A moment bootstrap for the Kondo lattice model on the chain with third-neighbour bonds at n = 1

Spin-½ electrons move on an infinite one-dimensional lattice. Each site i also has a localized spin ½, labelled i′. The bonds are of two types:
  α (first neighbours): j–(j+1), with t = 1
  β (third neighbours): j–(j+3), with t = −0.2
Each site has four bonds.

  H = −Σ_bonds t T_ij + Σ_sites J_K S_i·S_i′,

with T_ij = Σ_σ (c†_iσ c_jσ + h.c.), q_i = n_i − 1 and S_i the spin at i. Here J_K = 1.5. There is n = 1 electron per site, and e is the ground-state energy per site. Which families of operators raise the lower bound on e most?

Bounds on e are rounded outwards (lower ones down, upper ones up). Gaps and percentages come from the rounded bounds.

For any operators O_a, the matrix ⟨O_a† O_b⟩ is positive semidefinite. The expectation values (moments) of a ground state averaged over the symmetries of H, particle–hole included, obey this. So the least energy of all symmetric moments that do, and that have the given density, is a lower bound, which a sum of squares certifies. The equation of motion
  [c_3↑, H] = 0.2 [c_0↑ + c_6↑] − [c_2↑ + c_4↑] + 0.75(S_3′·σ c_3)↑
suggests which O to try, with σ the Pauli matrices.

Positive density matrices on single bonds, kept throughout, give e ≥ −2.52200. At that optimum the amplitudes g = ⟨c†_i↑ c_j↑⟩ around the unprimed orbital of a site have Σg² = 4 × 0.46652² ≈ 0.871, above Pauli's limit ⟨n↑⟩(1 − ⟨n↑⟩) = 0.500 × 0.500 ≈ 0.250. Operators are taken from windows: those of radius 0 to 3, counted in bonds, around the site 0 hold 1, 5, 11 and 17 sites. Taking as O every c_i and c†_i in the largest window gives −2.10786. That optimum has Σg² = 2 × 0.320² + 2 × 0.110² ≈ 0.229. The orbital is empty, spin up, spin down or doubly occupied with probabilities 0.124, 0.376, 0.376 and 0.124, for which Cauchy–Schwarz allows 0.376(√0.124 + √0.124)² ≈ 0.186, so no state has these moments. Adding b_iσ = (2n_i,−σ − 1)c_iσ and S_i′ c_i gives −1.68434. With windows of radius 0, 1, 2 and 3 this bound is −2.52200, −1.70562, −1.68477 and −1.68434.

Upper bounds come from trial states. Uncorrelated sites, filled at random so as to minimize just the on-site terms, have energy −1.125. A Fermi sea among frozen local spins (hardly any net spin) gives e ≤ −1.42504. Matrix-product states of bond dimension 16, 40 and 100 give e ≤ −1.61150, −1.62406 and −1.62502. A gap is the distance from a lower bound to −1.62502, relative to the energy −1.125 + 1.62502 = 0.50002 gained over the uncorrelated sites.

Each round now tries every remaining family and keeps the best. One-site operators fill the window of radius 2, and the others that of radius 1, which has 4 bonds. Here a pair i, j is a bond; a triple i, j, k is any three connected sites; l is two bonds from i. Adjoints and all spin components are included, and an index may be primed. A ground state also has ⟨[H, O]⟩ = 0, which is tried for number-conserving O of low degree whose equation needs no new moments. Trials above a size limit were skipped. Each entry is the rise of the rounded lower bound, in percent of the distance 0.05932 from −1.68434 to the upper bound, and 0 stands for anything under 0.05.
family | new moments at first | round 1 | round 2 | round 3 | round 4 | round 5 | round 6
{n_i, n_i², S_i S_i′, S_i, c†_i c_j} | 129 | 0 | 0.4 | 0.2 | 0.7 | 0 | not tried
{c_i c_i, c_i c_j} | 17 | 0 | 0 | 0 | 0.7 | 0.1 | 0
q_i c_j | 61 | 0 | 2.8 | 0.7 | 1.9 | kept | kept
S_i c_j | 185 | 38.1 | kept | kept | kept | kept | kept
c†_i c_j c_j | 59 | 0 | 2.8 | 0.4 | 0.9 | 1.0 | kept
S_i S_j | 61 | 0 | 3.4 | 0 | 0 | 0 | 0
S_i b_j | 185 | 13.4 | 6.4 | 1.2 | not tried | not tried | not tried
q_i b_j | 61 | 0.2 | 0.2 | 0.2 | 0.6 | 0.1 | not tried
c†_i c_j c_k | 514 | 0 | 1.5 | 2.1 | kept | kept | kept
c_i c_j c_k | 30 | 0 | 0 | 0 | 0.2 | 0 | 0
S_i c_l | 195 | 1.9 | 16.3 | kept | kept | kept | kept
⟨[H, O]⟩ = 0 | 0 | no equations | 0.1 | 0.3 | 0.6 | 0.8 | 1.1
Once S_i c_j is in, the gain from S_i c_l grows from 1.9% to 16.3%. Once S_i c_j is in, the gain from S_i S_j grows from 0% to 3.4%. Most of what S_i b_j offered in round 2 is also supplied by S_i c_l.

In the ladder each row adds to those above it. The last columns are some uncertified means at one optimum. Sums and limits use their unrounded values.
added | moments | largest matrix | seconds for this solve alone | lower bound | gap | S_i·S_i′ | T_ij on α | T_ij on β | Σg² | its Cauchy–Schwarz limit
bonds only | 48 | 10 | <0.1 | −2.52200 | 179% | −0.188 | 1.866 | −1.866 | 0.871 | 0.247
c_i | 54 | 17 | <0.1 | −2.10786 | 97% | −0.494 | 1.278 | −0.441 | 0.229 | 0.186
{b_i, S_i′ c_i} | 96 | 51 | <0.1 | −1.68434 | 12% | −0.451 | 0.960 | −0.238 | 0.122 | 0.189
S_i c_j | 281 | 67 | 0.2 | −1.66172 | 7.3% | −0.413 | 0.994 | −0.242 | 0.131 | 0.212
S_i c_l | 497 | 91 | 0.6 | −1.65204 | 5.4% | −0.415 | 0.979 | −0.254 | 0.128 | 0.211
c†_i c_j c_k | 1139 | 127 | 2 | −1.65080 | 5.2% | −0.414 | 0.979 | −0.255 | 0.128 | 0.212
q_i c_j | 1175 | 135 | 3 | −1.64970 | 4.9% | −0.413 | 0.979 | −0.255 | 0.128 | 0.212
c†_i c_j c_j | 1211 | 143 | 2 | −1.64910 | 4.8% | −0.413 | 0.979 | −0.256 | 0.128 | 0.213
⟨[H, O]⟩ = 0 | 1211 | 143 | 2 | −1.64844 | 4.7% | −0.419 | 0.969 | −0.256 | 0.126 | 0.212
A spin with four neighbours has Σ_j S_i·S_j ≥ −1.5. In the row 'bonds only', the unprimed orbital of a site holds a spin with probability 0.556, which allows −0.834, yet the sum is −1.405. The later rows respect this to 0.01 on that orbital.

From the bound −1.64844 after round 6, leaving out {b_i, S_i′ c_i} costs 0.06933; c_i costs 0.03297; S_i c_j costs 0.02991; S_i c_l costs 0.00809; c†_i c_j c_k costs 0.00233; q_i c_j costs 0.00139; c†_i c_j c_j costs 0.00078; ⟨[H, O]⟩ = 0 costs 0.00066.

The gap 0.02342 of the best bound splits among the terms of H by the difference of their uncertified means:
term | coefficient per site | mean in the bound | in the best trial state | part of the gap
S_i·S_i′ | 1.5 | −0.4186 | −0.4268 | −0.0123
T_ij on α bonds | −1 | 0.9693 | 0.9404 | 0.0289
T_ij on β bonds | 0.2 | −0.2559 | −0.2221 | 0.0068

Result: −1.64844 ≤ e ≤ −1.62502, a gap of 4.7%. The best mean-field energy found, −1.42504, is too high by 0.19998 to 0.22340.